From density inequalities to an energy bound: Er¹⁷⁺

Er¹⁷⁺ (antimony-like erbium) has 51 electrons and a fixed nucleus, with H = Σᵢ(−½∇ᵢ² − 68/rᵢ) + W (continuum, nonrelativistic, atomic units), where W sums 1/rᵢⱼ over 1275 pairs. A state with density ρ has kinetic energy T ≥ K∫ρ^(5/3) with K = 2.235 (Lieb–Thirring, with Frank, Hundertmark, Jex and Nam's constant), and ⟨W⟩ ≥ D(ρ) − C∫ρ^(4/3) with C = 1.68 (Lieb–Oxford), where D is the Hartree energy. Use them to bound Er¹⁷⁺'s lowest energy E.

Bounds are rounded outwards (lower ones down, upper ones up). Gaps and percentages come from the printed numbers.

The Hartree–Fock determinant [Kr] 4d¹⁰ 4f⁵ ⁶H° gives E ≤ −12400. It has T = 12400 against K∫ρ^(5/3) = 9168, and a repulsion 249 below its Hartree energy against the allowance C∫ρ^(4/3) = 540 (ρ spherically averaged). So Lieb–Thirring gives away 3232, or 26% of T, and Lieb–Oxford 291.

Without W, Lieb–Thirring gives E ≥ −1.471 × 68² × 51^(1/3) ≥ −25225, where the exact shells give −68²(2/2 + 8/8 + 18/18 + 23/32) ≥ −17196. To keep W, use D(ρ) ≥ ∫Vρ − D(σ), which drops D(ρ − σ) ≥ 0. Here σ is a sum of Gaussians of charges q and radii a, with the potential V = Σq erf(r/a)/r. Then E ≥ 51μ − D(σ) + ∫min[Kρ^(5/3) − Cρ^(4/3) − (68/r − V + μ)ρ], minimized over ρ at each point. With (q, a) = (0.92, 0.0075), (5.1, 0.036), (16.2, 0.11), (28.8, 0.32) and μ = −21, E ≥ −19247. That is still 2051 below the bare shells.

Instead, apply Lieb–Thirring only to a share ε of T, just to tame the concave term, and keep the rest exact. As f(ρ) = εKρ^(5/3) − Cρ^(4/3) ≥ −C²ρ/(4εK), that costs about εT + 51C²/(4εK) = 12400ε + 16.1/ε, which suggests ε ≈ 0.036. The full bound is best at ε = 0.035, which leaves 51 electrons in h = −0.4825∇² − 68/r + V − C²/(0.14K), a shift of about 9.02. Then (q, a) = (1.3, 0.013), (5.4, 0.051), (16.8, 0.15), (27.5, 0.45) gives D(σ) ≤ 4219.99 (the unrounded sum of self-energies near 51.9, 228, 751, 670 and cross terms near 151, 164, 89.6, 646, 370, 1099) and, per electron, the lower bounds 1s² −2032.97, 2s² −344.02, 2p⁶ −328.47, 3s² −93.64, 3p⁶ −86.78, 3d¹⁰ −74.12, 4s² −35.73, 4p⁶ −33.00, 4d¹⁰ −28.14, 4f⁵ −22.00, so E ≥ −8834.82 − 4219.99 ≥ −13055.

A better line under f is a tangent to its convex envelope g, taken at the local value of σ: f(ρ) ≥ g(σ) + g′(σ)(ρ − σ). For ε = 0.05, g = f above ρ = (C/(2εK))³ = 425, where the determinant has about 13 electrons. Now h = −0.475∇² − 68/r + V + g′(σ), with (q, a) = (0.16, 0.0065), (1.2, 0.015), (5.6, 0.054), (16.2, 0.15), (27.7, 0.44). The tables give its terms at a few radii (adding V's parts as rounded), and then its filled levels beside the unscreened ones.

r | σ | V | g′(σ)
0.01 | 57800 | 16 + 79 + 116 + 122 + 71 = 404 | 192
0.02 | 17300 | 8 + 56 + 112 + 121 + 71 = 368 | 66.6
0.05 | 3540 | 3 + 24 + 91 + 117 + 71 = 306 | 9.12
0.1 | 815 | 2 + 12 + 56 + 106 + 70 = 246 | −4.67
0.2 | 193 | 0.8 + 6.0 + 28.0 + 76.2 + 66.4 = 177.4 | −6.31
0.5 | 16.1 | 0.3 + 2.4 + 11.2 + 32.4 + 49.4 = 95.7 | −6.31
1 | 0.334 | 0.2 + 1.2 + 5.6 + 16.2 + 27.7 = 50.9 | −6.31

subshell | electrons | −68²/(1.9n²) | determinant's orbital energy | level ≥
1s | 2 | −2434 | −1997 | −1959.91
2s | 2 | −608 | −339 | −336.27
2p | 6 | −608 | −324 | −323.11
3s | 2 | −270 | −89.2 | −90.76
3p | 6 | −270 | −82.2 | −84.63
3d | 10 | −270 | −69.4 | −73.03
4s | 2 | −152 | −29.5 | −33.17
4p | 6 | −152 | −26.6 | −30.62
4d | 10 | −152 | −21.3 | −25.93
4f | 5 | −152 | −15.1 | −19.75

With D(σ) ≤ 4220.11 (the unrounded sum of self-energies near 1.57, 38.3, 232, 698, 696 and cross terms near 13.3, 18.6, 19.5, 11.4, 135, 146, 85.2, 642, 395, 1089) and ∫[σg′(σ) − g(σ)] ≤ 162.27, E ≥ −8558.73 − 4220.11 − 162.27 ≥ −12942. Other shares, with σ refitted, give:

ε | constant shift: E ≥ | tangent: E ≥ | gain
0.01 | −13887 | −13886 | 1
0.03 | −13067 | −13010 | 57
0.1 | −13666 | −13051 | 615
0.2 | −15273 | −13407 | 1866

Evaluating each step in the determinant splits the gap (uncertified):

step | constant, ε = 0.035 | tangent, ε = 0.05
Lieb–Oxford | 291 | 291
Lieb–Thirring on εT | 113 | 162
replacing f by a line | 241 | 81
D(ρ − σ) | 1 | 1
the rest (orbital relaxation, mesh and rounding) | 9 | 7

The pointwise, constant and tangent bounds miss the determinant by 55%, 5.3% and 4.4% of its energy. In the last, Lieb–Oxford causes 54% of the gap. The bound −12942 closes 89% of the bare shells' gap. Onsager's smearing, which needs no share of T, gives the best bound, E ≥ −12636. The pointwise, constant and tangent bounds took 0.5, 1 and 7 seconds, but the constant one started from the σ of Onsager's bound, which took 5.